Weighted clusters for a Kitaev–Heisenberg–Γ-type model on the hyperhoneycomb lattice, K = (1, 1), J = 0.5, Γ = 0.5

Spins 1/2 with Pauli matrices σ = (X, Y, Z) sit on the infinite hyperhoneycomb lattice (the three-coordinated net (10,3)-b). Its 3D cell has four sites (A1 to A4), and A4(1,0,−1) is A4 shifted by (1,0,−1) cells. Each cell's six bonds form two symmetry classes:
class 1, K₁ = 1: x-bonds A1–A4, A2–A3 (making dimers)
class 2, K₂ = 1: y-bonds A1–A2, A3–A4(1,0,−1); z-bonds A1–A2(0,1,0), A3–A4(0,0,−1) (making chains)
H = Σ K σᵞᵢσᵞⱼ + J Σ σᵢ·σⱼ + Γ Σ (σᵅᵢσᵝⱼ + σᵝᵢσᵅⱼ) counts each bond once, with J = 0.5 and Γ = 0.5. Here γ is the bond's own axis, and α and β are the other two. Bound the ground-state energy per site, e.

Bounds are rounded outwards (lower ones down, upper ones up). Gaps and percentages come from the printed numbers.

Let k₁, k₂ be the means of ⟨σᵞσᵞ⟩ over each class, c₁, c₂ those of ⟨σ·σ⟩ over each class and g₁, g₂ those of ⟨σᵅσᵝ + σᵝσᵅ⟩ over each class. Then e = 0.5 k₁ + k₂ + 0.25 c₁ + 0.5 c₂ + 0.25 g₁ + 0.5 g₂. A symmetry that permutes the bonds' axes permutes X, Y and Z with them, by a rotation that includes time reversal if the permutation is odd. One bond is diagonal in Bell states, with levels −2.5, −0.5, 0.5, 2.5. Term by term, e ≥ −(3/2) × 2.5 = −3.7500.

Any state bounds e from above. These repeat a unit along the given cell vectors, perhaps with commuting or disjoint gates on top, so that interval arithmetic can evaluate them on the infinite lattice.
optimized unit | repeated by | e ≤
four unentangled spins | (1,0,0) (0,1,0) (0,0,1) | −1.75 + 10⁻⁶
four spins with 6 commuting gates exp(−iθSᶻSᶻ), one a bond, in local axes | (1,0,0) (0,1,0) (0,0,1) | −2.0068
one 16-site cluster | (2,0,−1) (1,1,0) (1,−1,1) | −1.9499
one 16-site cluster joined by four 4-site gates | (2,1,−1) (1,−1,0) (0,1,1) | −2.0255

For Anderson's cluster bound, spread one cell's total couplings, 2 for k₁, 4 for k₂, 1 for c₁, 2 for c₂, 1 for g₁ and 2 for g₂, over the matching terms in a cluster, to make an operator W. Averaged over its symmetry copies, ⟨W⟩ = 4e in the ground state, so e ≥ λ/4 for its lowest eigenvalue λ. The weights can be tuned, and other terms added with weights that cancel over equivalent places, since neither changes that average. These are four of 26 clusters tried with tuned weights, each the best trade-off of bound and simplicity in its size range, except III, picked as a weaker contrast:
I, a class-1 bond with its four neighbours: A1, A4, A2, A2(0,1,0), A3(0,0,1), A3(−1,0,1)
II, A1 with its three neighbours and four further sites: A1, A4, A2, A2(0,1,0), A3, A3(0,1,0), A1(0,1,0), A1(0,−1,0)
III, A1 with its three neighbours and four further sites: A1, A4, A2, A2(0,1,0), A3, A3(0,1,0), A4(1,0,−1), A4(0,1,−1)
IV, A1 with its three neighbours and six further sites: A1, A4, A2, A2(0,1,0), A3, A3(0,1,0), A3(0,0,1), A3(−1,0,1), A1(0,1,0), A1(0,−1,0)

The table has certified lower bounds on e, with the number of free weights in brackets. The gap is from a row's best bound to the best trial state's energy, relative to that energy's magnitude, 2.0255.
cluster | sites | bonds by class | equal weights | tuned weights | added pair terms | added four-site terms | gap | seconds
I | 6 | 1+4 | −2.1911 | none free | −2.1883 (3) | none free | 8.0% | 0.1
II | 8 | 3+4 | −2.2080 | −2.1427 (6) | −2.1135 (68) | not run | 4.3% | 8
III | 8 | 3+4 | −2.4231 | −2.2153 (6) | −2.1307 (53) | not run | 5.2% | 4
IV | 10 | 3+6 | −2.1929 | −2.1106 (9) | not run | not run | 4.2% | 5
On IV, tuned weights close 49% of the gap from −2.1929.

Number the sites of IV from 1 to 10. Each row's terms share its weight evenly.
for | terms | equal weight | mean in a ground state of that W | tuned weight
k₁ | 1–2 | 2/3 | −0.417 | 1.5
k₁ | 3–5, 4–6 | 4/3 | −0.602 | 0.5
k₂ | 1–3, 1–4 | 4/3 | −0.417 | 3.1
k₂ | 2–7, 2–8 | 4/3 | −0.602 | 0.5
k₂ | 3–10, 4–9 | 4/3 | −0.602 | 0.4
c₁ | 1–2 | 1/3 | −1.208 | 0.6
c₁ | 3–5, 4–6 | 2/3 | −1.727 | 0.4
c₂ | 1–3, 1–4 | 2/3 | −1.208 | 1.2
c₂ | 2–7, 2–8 | 2/3 | −1.727 | 0.4
c₂ | 3–10, 4–9 | 2/3 | −1.727 | 0.4
g₁ | 1–2 | 1/3 | −0.341 | 0.9
g₁ | 3–5, 4–6 | 2/3 | −0.263 | 0.1
g₂ | 1–3, 1–4 | 2/3 | −0.341 | 1.8
g₂ | 2–7, 2–8 | 2/3 | −0.263 | 0.1
g₂ | 3–10, 4–9 | 2/3 | −0.263 | 0.1
Equal weights let c₂ be −1.727 on 2–7 but −1.208 on the equivalent 1–3. Tuning gives these two terms the weights 0.20 and 0.60, and both means become −1.464 in a mixture of the tuned W's lowest states. With these rounded weights, interval Cholesky factorization proves W ≥ −8.4461, so e ≥ −2.1116. The table's −2.1106 comes from a separate certificate, with the weights tuned to seven decimals.

The best lower bound is the table's entry for IV with tuned weights, whose certificate isn't printed. So −2.1106 ≤ e ≤ −2.0255, which is 0.2755 to 0.3606 below the unentangled state's −1.75. Diagonalizing 16 sites with periods (2,0,0) (1,1,−1) (0,2,0) gives an uncertified −2.0592.
uncertified mean | optimum of cluster IV | best trial state | difference × coefficient in e
k₁ | −0.5164 | −0.4611 | 0.0277
k₂ | −0.5158 | −0.4633 | 0.0525
c₁ | −1.4649 | −1.3711 | 0.0235
c₂ | −1.4640 | −1.3762 | 0.0439
g₁ | −0.3173 | −0.4015 | −0.0211
g₂ | −0.3179 | −0.4010 | −0.0416
The last column adds up to 0.0849, which differs from cluster IV's gap of 0.0851 owing to rounding.

Retuning cluster II, without added terms, at other values of Γ gives these bounds, beside some of its uncertified means:
Γ | e ≥ | g₁ | g₂
−0.1 | −2.0256 | 0.09 | 0.10
0.1 | −2.0253 | −0.08 | −0.09
0.3 | −2.0687 | −0.19 | −0.20
0.7 | −2.2421 | −0.38 | −0.36
0.9 | −2.3630 | −0.45 | −0.43
1.3 | −2.6574 | −0.56 | −0.53
Used as a trial state at another Γ, the original ground state has energy e + (0.5 g₁ + g₂)(Γ − 0.5), which can't be below that row's bound. Since e ≤ −2.0255, Γ = 1.3 gives 0.5 g₁ + g₂ ≥ (−2.6574 + 2.0255)/0.8 ≥ −0.790 and Γ = 0.1 gives 0.5 g₁ + g₂ ≤ (−2.0253 + 2.0255)/(−0.4) ≤ 0.000.